Building a superpotential for a sum of two powers, one function at a time

In the continuum in three dimensions, H = −∇² + V(r) (ħ = 1, mass ½), with V(r) = r^(2/3) − 0.2/r^(2/3). Bound the lowest level E with ℓ = 0 and with ℓ = 1 by factorizing H. Errors are relative to the kinetic energy.

Bounds are rounded outwards (lower ones down, upper ones up). Errors come from the printed numbers, unless stated otherwise.

For ℓ = 0 and any φ(r), let A = d/dr − 1/r + φ. On reduced radial functions H = A†A + L, where L = V + φ′ + 2φ/r − φ², so E ≥ inf L (Barta), as A†A ≥ 0. If the solution of Au = 0 has a finite norm and energy, it gives the upper bound ⟨L⟩. Maximizing inf L is a convex problem. Of 29 candidate terms, each step adds the one that does best and can be rounded and proved in interval arithmetic, with near ties going to the shorter formula. A few of the others, picked by rank, are compared with it, using unrounded and uncertified optima. The tables give each step's bounds, L at a few radii, and the time to round and prove the lower bound. Errors are measured from the middle of the node count's interval.

1. Alone, r^(1/3) leaves an error of 22%. Using a constant instead would make it 2.3 times as large, and using 1/(5 + r) instead would make it 3.2 times as large. With φ = 0.6r^(1/3), L = 1.2/r^(2/3) + 0.64r^(2/3) ≥ 1.752, tightest at r ≈ 1.6. Here u = r exp(−0.45r^(4/3)).
2. Adding r/√(25 + r²) removes 88% of the error. That gain would be 99% as large with r/(25 + r²), 1.7% with e^(−r) and under 1% with 1/r. With φ = 0.32r^(1/3) + r/√(25 + r²), L = 41/(75r^(2/3)) + 0.8976r^(2/3) + 3/√(25 + r²) − 0.64r^(4/3)/√(25 + r²) − r²/(25 + r²) − r²/(25 + r²)^(3/2) ≥ 1.857, tightest at r ≈ 1.2 and 3.4. Here u = r exp(−0.24r^(4/3) − √(25 + r²)).
3. Adding r/√(1 + r²) removes 86% of the error. That gain would be 82% as large with r/(0.25 + r²), 2.2% with 1/(1 + r) and under 1% with 1/r. With φ = 0.137r^(1/3) + 1.152r/√(25 + r²) + 0.1835r/√(1 + r²), φ′ = 137/(3000r^(2/3)) + 28.8/(25 + r²)^(3/2) + 0.1835/(1 + r²)^(3/2) and L ≥ 1.8696, tightest at r ≈ 1.3 and 2.8.

A validated node count gives 1.8716380 < E < 1.8716381, with a kinetic energy near 0.544.
step | lower | error | upper | error | L(0.3) | L(0.98) | L(1.8) | L(2.8) | L(5) | time
1 | 1.752 | 22% | 1.8812 | 1.8% | 2.965 | 1.848 | 1.758 | 1.875 | 2.282 | 7 ms
2 | 1.857 | 2.7% | 1.87200 | 0.067% | 2.191 | 1.862 | 1.862 | 1.861 | 1.891 | 30 ms
3 | 1.8696 | 0.37% | 1.871673 | 0.0064% | 1.8715 | 1.8705 | 1.8708 | 1.8697 | 1.9357 | 60 ms

Refitting without one term multiplies the final unrounded error by ∞ (r^(1/3)), 55 (r/√(25 + r²)) and 7.4 (r/√(1 + r²)). At step 3 the dual optimum (uncertified), the lowest-energy distribution that these terms can't rule out, puts probabilities 0.045, 0.541 and 0.414 at r ≈ 0.356, 1.25 and 2.84. Its ⟨r⟩ ≈ 1.87 and ⟨V⟩ ≈ 1.33 compare with the true 1.87 and 1.33.

For ℓ = 1, L = V + φ′ + 4φ/r − φ².

1. Alone, r^(1/3) leaves an error of 13%. Using a constant instead would make it 2.2 times as large, and using 1/(10 + r) instead would make it 2.9 times as large. With φ = 0.6r^(1/3), L = 2.4/r^(2/3) + 0.64r^(2/3) ≥ 2.478, tightest at r ≈ 2.7. Here u = r² exp(−0.45r^(4/3)).
2. Adding r e^(−0.1r) removes 95% of the error. That gain would be 99% as large with r/(100 + r²). With φ = 0.16r^(1/3) + 0.2816r e^(−0.1r), L = 37/(75r^(2/3)) + 0.9744r^(2/3) + 1.408e^(−0.1r) − 0.02816r e^(−0.1r) − 0.090112r^(4/3) e^(−0.1r) − 0.07929856r²e^(−0.2r) ≥ 2.563, tightest at r ≈ 1.4 and 3.4. Here u = r² exp(−0.12r^(4/3) + 28.16e^(−0.1r) + 2.816r e^(−0.1r)).
3. Adding r/√(25 + r²) removes 59% of the error. That gain would be 68% as large with r e^(−r). With φ = 0.08r^(1/3) + 0.8r e^(−0.1r) − 2.014r/√(25 + r²), φ′ = 2/(75r^(2/3)) + 0.08(10 − r)e^(−0.1r) − 50.35/(25 + r²)^(3/2) and L ≥ 2.5657, tightest at r ≈ 2.6.

A validated node count gives 2.567596 < E < 2.567597, with a kinetic energy near 0.696.
step | lower | error | upper | error | L(0.8) | L(1.8) | L(2.8) | L(3.9) | L(6) | time
1 | 2.478 | 13% | 2.5760 | 1.2% | 3.336 | 2.569 | 2.480 | 2.554 | 2.840 | 6 ms
2 | 2.563 | 0.66% | 2.56775 | 0.022% | 2.5861 | 2.5649 | 2.5647 | 2.5649 | 2.6478 | 20 ms
3 | 2.5657 | 0.27% | not found | – | 2.5663 | 2.5664 | 2.5658 | 2.5666 | 2.6220 | 50 ms

At step 3 the dual optimum (uncertified), the lowest-energy distribution that these terms can't rule out, puts probabilities 0.09 and 0.91 at r ≈ 0.801 and 3.03. Its ⟨r⟩ ≈ 2.83 and ⟨V⟩ ≈ 1.88 compare with the true 2.85 and 1.87.

These factorizations alone put the excitation energy between 0.6940 and 0.6982.